Weighted cluster bounds for the Falicov–Kimball model on a two-dimensional net with triangles, four-rings, pentagons and three sites per cell at n = 1

Spin-½ electrons move on an infinite two-dimensional lattice with sites A, B and C in each cell. Each cell's bonds, with the far end's cell offset in brackets, are of four types:
  α: A–B, A–B(0,1)
  β: B–C, B–C(0,1)
  γ: A–A(0,1)
  δ: A–C(1,1)
Coordination numbers are 5 for A, 4 for B, and 3 for C.

  H = −Σ_bonds t↑ T↑_ij + Σ_sites U d_i,

with T↑_ij = c†_i↑ c_j↑ + h.c., n_i = n_i↑ + n_i↓ and d_i = n_i↑ n_i↓. Here t↑ = 1 and U = 4. There is n = 1 electron per site, with any magnetization, and e is the ground-state energy per site. How well do clusters of 2 to 7 sites bound e from below?

Bounds are rounded outwards (lower ones down, upper ones up), and levels are rounded down unless marked “about”. Unless stated otherwise, gaps and percentages come from the printed numbers.

Single bonds. Sharing each site's terms equally among its bonds writes H − μ Σ n_i, with μ = 2, as a sum of two-site operators h.
  α, 2 per cell (1 = A, 2 = B): h = −T↑_12 + 0.8 d_1 + d_2 − 0.4 n_1 − 0.5 n_2. With N = 0 to 4 electrons the lowest levels are 0, −0.45 − 0.05√401 ≥ −1.4513, −0.45 − 0.05√481 ≥ −1.5466, −0.45 − 0.05√401 ≥ −1.4513 and 0.
  β, 2 per cell (1 = B, 2 = C): h = −T↑_12 + d_1 + (4/3) d_2 − 0.5 n_1 − (2/3) n_2. The levels are 0, −7/12 − (1/12)√145 ≥ −1.5868, −7/12 − (1/12)√193 ≥ −1.7411, −7/12 − (1/12)√145 ≥ −1.5868 and 0.
  γ, 1 per cell (1 = A, 2 = A): h = −T↑_12 + 0.8(d_1 + d_2) − 0.4(n_1 + n_2). The levels are 0, −1.4, −0.4 − 0.2√29 ≥ −1.4771, −1.4 and 0.
  δ, 1 per cell (1 = A, 2 = C): h = −T↑_12 + 0.8 d_1 + (4/3) d_2 − 0.4 n_1 − (2/3) n_2. The levels are 0, −8/15 − (1/15)√229 ≥ −1.5422, −5/3, −8/15 − (1/15)√229 ≥ −1.5422 and 0.
A cell has ⟨Σ n_i⟩ = 3, so e ≥ [2 × (−1.5466) + 2 × (−1.7411) − 1.4771 − 1.6667 + 2 × 3]/3 ≥ −1.2398.

Upper bounds come from trial states. Uncorrelated sites, filled at random so as to minimize just the on-site terms, have energy 0. A Hartree–Fock state in a doubled cell (local spins up to 0.45, hardly any net spin, densities that differ by up to 0.30 on equivalent sites) gives e ≤ −0.3333. Separate strips holding 11/12 of the bonds, in matrix-product states of bond dimension 50, give e ≤ −0.2773. A gap is the distance from a lower bound to −0.3333, relative to the energy 0.3333 gained over the uncorrelated sites.

Anderson's clusters. Averaging a ground state over the lattice's symmetries keeps its energy and gives equivalent terms equal means. So if a cluster operator h has the same total coefficient, for each type of term, as one cell of H − μ Σ n_i, then 3e − 3μ = ⟨h⟩, which is at least the lowest level λ of h over all sectors of particle number and Sᶻ. Each bound has its own best μ, and a cluster's means refer to a mixture of the lowest states of h with the right density. Several clusters (I, II, …) may share h, and then their λ add. In equal sharing, each of them counts once for every symmetric copy that it has per cell. The table gives the lower bound on e when each total is shared equally, and when the shares are optimized. Sites are named by position, so B10 is site B of cell (1,0).
row | sites | shape | bonds | largest sector | equal weights | optimized | gap | seconds
(a) | A00 A01 B01; A00 B10 C11 | triangle; path | 2α 1γ; 1β 1δ | 9 | −0.8424 | −0.7470 | 124% | 0.2
(b) | A00 A01 B01 C01; A00 A01 B01 C11 | triangle, one dangling site; triangle, one dangling site | 2α 1β 1γ; 2α 1γ 1δ | 36 | −0.7951 | −0.6436 | 93% | 0.6
(c) | A00 A01 B01 C01; A00 B10 B11 C11 | triangle, one dangling site; star | 2α 1β 1γ; 2β 1δ | 36 | −0.7211 | −0.5712 | 71% | 0.5
(d) | A00 A01 B01 C01 C11 | triangle, two dangling sites | 2α 1β 1γ 1δ | 100 | −0.6602 | −0.6220 | 87% | 0.4
(e) | A01 A10 A11 B11 C12 | triangle, two dangling sites | 2α 1β 1γ 1δ | 100 | −0.6615 | −0.6227 | 87% | 0.2
(f) | A00 B00 A01 B01 C01 C11 | triangle, 4-ring, one dangling site | 3α 2β 1γ 1δ | 400 | −0.5734 | −0.5085 | 53% | 2
(g) | A01 A10 A11 B11 C11 C12 | triangle, three dangling sites | 2α 2β 1γ 1δ | 400 | −0.6228 | −0.5664 | 70% | 0.9
(h) | A00 A01 B01 A02 B02 C02 C12 | two triangles, 4-ring, one dangling site | 4α 2β 2γ 1δ | 1225 | −0.5678 | −0.4652 | 40% | 3
(i) | A01 A10 A11 B11 C11 B12 C12 | triangle, 4-ring, two dangling sites | 3α 3β 1γ 1δ | 1225 | −0.6061 | −0.4936 | 48% | 9
With equal weights (i) loses to some smaller cluster. Optimized, (f) with 6 sites beats every equal-weight row.

Number the sites as listed, from 1. Row (a) has bonds α 13 23, γ 12 in I and β 23, δ 13 in II. Its optimized weights, at μ = 2.13, round to
  h on I = −2(T↑_13 + T↑_23)/2 − T↑_12 + 4(d_1 + d_2)/2 + 2.61 d_3 − 2.13(n_1 + n_2)/2 − 1.26 n_3.
  h on II = −2 T↑_23 − T↑_13 + 1.39 d_2 + 4 d_3 − 0.87 n_2 − 2.13 n_3.
With 0, 1, 2, … electrons the lowest levels are about 0.00, −3.13, −3.83, −4.328, −4.329, −2.39, −0.17 on I; 0.00, −3.77, −4.303, −4.304, −4.304, −4.11, −0.61 on II. The proved minima give e ≥ [−4.3289 − 4.3042 + 2.13 × 3]/3 = −0.7477. A separate certificate, not shown, has less rounded coefficients, and its own minima over all particle numbers give −0.7470.

Row (c) has bonds α 13 23, β 34, γ 12 in I and β 24 34, δ 14 in II. Its optimized weights, at μ = 1.94, round to
  h on I = −2(T↑_13 + T↑_23)/2 − 0.61 T↑_34 − T↑_12 + 4(d_1 + d_2)/2 + 3.82 d_3 − 0.13 d_4 − 1.94(n_1 + n_2)/2 − 1.76 n_3 + 0.12 n_4.
  h on II = −1.39(T↑_24 + T↑_34)/2 − T↑_14 + 0.18(d_2 + d_3)/2 + 4.13 d_4 − 0.18(n_2 + n_3)/2 − 2.06 n_4.
The levels are about 0.00, −3.33, −4.19, −4.584, −4.584, −4.586, −4.39, −2.36, 0.53 on I; 0.00, −2.78, −2.87, −2.950, −2.950, −2.950, −2.950, −2.948, −0.17 on II. The proved minima give e ≥ [−4.5864 − 2.9499 + 1.94 × 3]/3 = −0.5721. A separate certificate with less rounded coefficients gives −0.5712.

Row (f) has bonds α 12 14 34, β 25 45, γ 13, δ 16. Its optimized weights, at μ = 1.95, round to
  h = −0.65 T↑_12 − 0.91 T↑_14 − 0.44 T↑_34 − 0.7 T↑_25 − 1.3 T↑_45 − T↑_13 − T↑_16 + 4 d_1 + 4 d_4 + 3.22 d_5 + 0.78 d_6 − 1.95 n_1 − 1.95 n_4 − 1.72 n_5 − 0.23 n_6.
The levels are about 0.00, −3.84, −6.18, −7.21, −7.375, −7.376, −7.376, −7.376, −7.374, −6.91, −5.93, −3.41, 0.30. The proved minimum gives e ≥ [−7.3765 + 1.95 × 3]/3 ≥ −0.5089. A separate certificate with less rounded coefficients gives −0.5085.

Row (h) has bonds α 13 23 25 45, β 36 56, γ 12 24, δ 27. In its certificate, at μ = 2.07, h is the sum over rows of the coefficient times the average of the operators.
operators | equal share | mean at equal shares (uncertified) | optimized coefficient, rounded
T↑_ij on α bonds, total −2:
  T↑_13, T↑_45 | 1/2 | 0.44 | −0.46
  T↑_23, T↑_25 | 1/2 | 0.14 | −1.54
d_i on A, total 4:
  d_1, d_4 | 2/3 | 0.00 | 0.15
  d_2 | 1/3 | 0.24 | 3.85
d_i on C, total 4:
  d_6 | 1/2 | 0.00 | 3.6
  d_7 | 1/2 | 0.00 | 0.4
n_i on A, total −2.07:
  n_1, n_4 | 2/3 | 0.88 | −0.09
  n_2 | 1/3 | 1.24 | −1.98
n_i on C, total −2.07:
  n_6 | 1/2 | 0.81 | −1.87
  n_7 | 1/2 | 0.87 | −0.2
The terms that leave no choice add −2(T↑_36 + T↑_56)/2 − (T↑_12 + T↑_24)/2 − T↑_27 + 4(d_3 + d_5)/2 − 2.07(n_3 + n_5)/2.
The levels are about 0.00, −3.49, −5.79, −6.87, −7.34, −7.53, −7.591, −7.607, −7.605, −7.560, −7.42, −6.99, −5.97, −3.75, −0.42. The proved minimum gives e ≥ [−7.6068 + 2.07 × 3]/3 = −0.4656. A separate certificate with less rounded coefficients gives −0.4652. Equal weights let ⟨n_2⟩ exceed ⟨n_1⟩ by 0.36, and the optimum brings both to about 1.00.

Reweighting (h) gains 0.1026, or 44% of its gap at equal weights. By the unrounded bounds of separate runs, reweighting only T↑_ij gives 24% of that gain, only d_i gives 19% and only n_i gives 11%. Reweighting all but T↑_ij gives 63%, all but d_i gives 32% and all but n_i gives 34%.

The gap 0.1319 of (h) splits among the terms of H by the difference of their uncertified means:
term | coefficient per site | mean in the bound | in the best trial state | part of the gap
T↑_ij on α bonds | −2/3 | 0.25370 | 0.22923 | 0.0163
T↑_ij on β bonds | −2/3 | 0.46039 | 0.34258 | 0.0785
T↑_ij on γ bonds | −1/3 | 0.28615 | 0.35708 | −0.0236
T↑_ij on δ bonds | −1/3 | 0.57663 | 0.23057 | 0.1154
d_i on A | 4/3 | 0.10072 | 0.06690 | −0.0451
d_i on B | 4/3 | 0.06864 | 0.11593 | 0.0631
d_i on C | 4/3 | 0.05451 | 0.00000 | −0.0727

Result: −0.4652 ≤ e ≤ −0.3333, a gap of 40%. The lower bound comes from the separate certificate for row (h).